Energy bounds for the spin-½ XXZ chain with bonds from the substitution A → AB, B → BBA

An infinite chain has spins Sₙ of length ½ (ħ = 1). A bond of type A adds SˣₙSˣₙ₊₁ + SʸₙSʸₙ₊₁ + 2 SᶻₙSᶻₙ₊₁ to H, and one of type B adds 0.5 (SˣₙSˣₙ₊₁ + SʸₙSʸₙ₊₁) + SᶻₙSᶻₙ₊₁. The letters are those of the infinite word that A → AB, B → BBA generates. Bound the ground-state energy per site, e.

Bounds are rounded outwards (lower ones down, upper ones up). Gaps come from the printed bounds.

The word begins ABBBABBABBAABBBABBAABBBA. The letter counts transform by [[1, 1], [1, 2]], with leading eigenvalue (3 + √5)/2, so A and B have frequencies (3 − √5)/2 and (−1 + √5)/2. Counting longer words in the substituted ones gives theirs likewise. Share each term equally among the windows of three spins that hold it. H is the sum of the windows' operators, so e is at least the mean of their lowest levels.

bonds | frequency | operator | lowest level
AA | (5 − 2√5)/5 | 0.5 (Sˣ₁Sˣ₂ + Sʸ₁Sʸ₂) + Sᶻ₁Sᶻ₂ + 0.5 (Sˣ₂Sˣ₃ + Sʸ₂Sʸ₃) + Sᶻ₂Sᶻ₃ | −(1 + √3)/4 ≈ −0.6830
AB | (5 − √5)/10 | 0.5 (Sˣ₁Sˣ₂ + Sʸ₁Sʸ₂) + Sᶻ₁Sᶻ₂ + 0.25 (Sˣ₂Sˣ₃ + Sʸ₂Sʸ₃) + 0.5 Sᶻ₂Sᶻ₃ | −(3 + √33)/16 ≈ −0.5465
BA | (5 − √5)/10 | 0.25 (Sˣ₁Sˣ₂ + Sʸ₁Sʸ₂) + 0.5 Sᶻ₁Sᶻ₂ + 0.5 (Sˣ₂Sˣ₃ + Sʸ₂Sʸ₃) + Sᶻ₂Sᶻ₃ | −(3 + √33)/16 ≈ −0.5465
BB | (−5 + 3√5)/5 | 0.25 (Sˣ₁Sˣ₂ + Sʸ₁Sʸ₂) + 0.5 Sᶻ₁Sᶻ₂ + 0.25 (Sˣ₂Sˣ₃ + Sʸ₂Sʸ₃) + 0.5 Sᶻ₂Sᶻ₃ | −(1 + √3)/8 ≈ −0.3415

So e ≥ −0.4909.

On four spins equal shares give −0.5126. Shares may depend on the word, if they still add up along the chain. These optimized and rounded ones do better:

bonds | frequency | operator | lowest level
AAB | (5 − 2√5)/5 | 0.3 (Sˣ₁Sˣ₂ + Sʸ₁Sʸ₂) + 0.7 Sᶻ₁Sᶻ₂ + 0.5 (Sˣ₂Sˣ₃ + Sʸ₂Sʸ₃) + Sᶻ₂Sᶻ₃ + 0.2 (Sˣ₃Sˣ₄ + Sʸ₃Sʸ₄) + 0.4 Sᶻ₃Sᶻ₄ | −0.7030
ABA | (25 − 11√5)/10 | 0.2 (Sˣ₁Sˣ₂ + Sʸ₁Sʸ₂) + 0.3 Sᶻ₁Sᶻ₂ + 0.1 (Sˣ₂Sˣ₃ + Sʸ₂Sʸ₃) + 0.2 Sᶻ₂Sᶻ₃ + 0.2 (Sˣ₃Sˣ₄ + Sʸ₃Sʸ₄) + 0.3 Sᶻ₃Sᶻ₄ | −0.3596
ABB | −2 + √5 | 0.2 (Sˣ₁Sˣ₂ + Sʸ₁Sʸ₂) + 0.3 Sᶻ₁Sᶻ₂ + 0.2 (Sˣ₂Sˣ₃ + Sʸ₂Sʸ₃) + 0.4 Sᶻ₂Sᶻ₃ + 0.1 (Sˣ₃Sˣ₄ + Sʸ₃Sʸ₄) + 0.2 Sᶻ₃Sᶻ₄ | −0.3277
BAA | (5 − 2√5)/5 | 0.2 (Sˣ₁Sˣ₂ + Sʸ₁Sʸ₂) + 0.4 Sᶻ₁Sᶻ₂ + 0.5 (Sˣ₂Sˣ₃ + Sʸ₂Sʸ₃) + Sᶻ₂Sᶻ₃ + 0.3 (Sˣ₃Sˣ₄ + Sʸ₃Sʸ₄) + 0.7 Sᶻ₃Sᶻ₄ | −0.7030
BAB | (−5 + 3√5)/10 | 0.2 (Sˣ₁Sˣ₂ + Sʸ₁Sʸ₂) + 0.4 Sᶻ₁Sᶻ₂ + 0.6 (Sˣ₂Sˣ₃ + Sʸ₂Sʸ₃) + 1.4 Sᶻ₂Sᶻ₃ + 0.2 (Sˣ₃Sˣ₄ + Sʸ₃Sʸ₄) + 0.4 Sᶻ₃Sᶻ₄ | −0.7457
BBA | −2 + √5 | 0.1 (Sˣ₁Sˣ₂ + Sʸ₁Sʸ₂) + 0.2 Sᶻ₁Sᶻ₂ + 0.2 (Sˣ₂Sˣ₃ + Sʸ₂Sʸ₃) + 0.4 Sᶻ₂Sᶻ₃ + 0.2 (Sˣ₃Sˣ₄ + Sʸ₃Sʸ₄) + 0.3 Sᶻ₃Sᶻ₄ | −0.3277
BBB | (5 − 2√5)/5 | 0.1 (Sˣ₁Sˣ₂ + Sʸ₁Sʸ₂) + 0.2 Sᶻ₁Sᶻ₂ + 0.3 (Sˣ₂Sˣ₃ + Sʸ₂Sʸ₃) + 0.6 Sᶻ₂Sᶻ₃ + 0.1 (Sˣ₃Sˣ₄ + Sʸ₃Sʸ₄) + 0.2 Sᶻ₃Sᶻ₄ | −0.35

So e ≥ −0.4820.

From above, cut the chain into blocks in symmetrized ground states, so that cut bonds average to zero. For example, open blocks have ground energies −1.000 for A, −0.500 for B, −1.750 for AAB, −2.045 for ABA, −1.561 for ABB, −1.366 for BAB and −1.093 for BBB. Optimized cuts give e ≤ −0.374 for blocks of up to 2 spins, −0.414 for 4, −0.421 for 6, −0.427 for 8, −0.429 for 10, −0.431 for 12 and −0.432 for 14. With up to six, the main blocks are BAABB (26% of the spins), ABBAA (24%) and ABBA (10%). After 7 substitutions A and B become blocks of 610 and 987 spins that tile the chain with the frequencies of A and B. On them, matrix-product states of bond dimension 16 have energies of at most −268.47 and −433.96, so the mean energy over the mean length gives e ≤ −0.439.

In the optimized lower bounds below, each window may pass to the next any operator on their common spins, which can beat the shares printed above. A gap is the distance to −0.439, as a fraction of |e| ≈ 0.439.

spins | words | equal shares | gap | optimized | gap | time
3 | 4 | −0.4909 | 12% | −0.4909 | 12% | 0.2 s
4 | 7 | −0.5126 | 17% | −0.482 | 9.8% | 0.5 s
5 | 10 | −0.473 | 7.7% | −0.456 | 3.9% | 1 s
6 | 14 | −0.481 | 9.6% | −0.454 | 3.4% | 3 s

Hence −0.454 ≤ e ≤ −0.439. The lower bound comes from the optimized windows of six spins in this table, by a separate certificate that is not printed.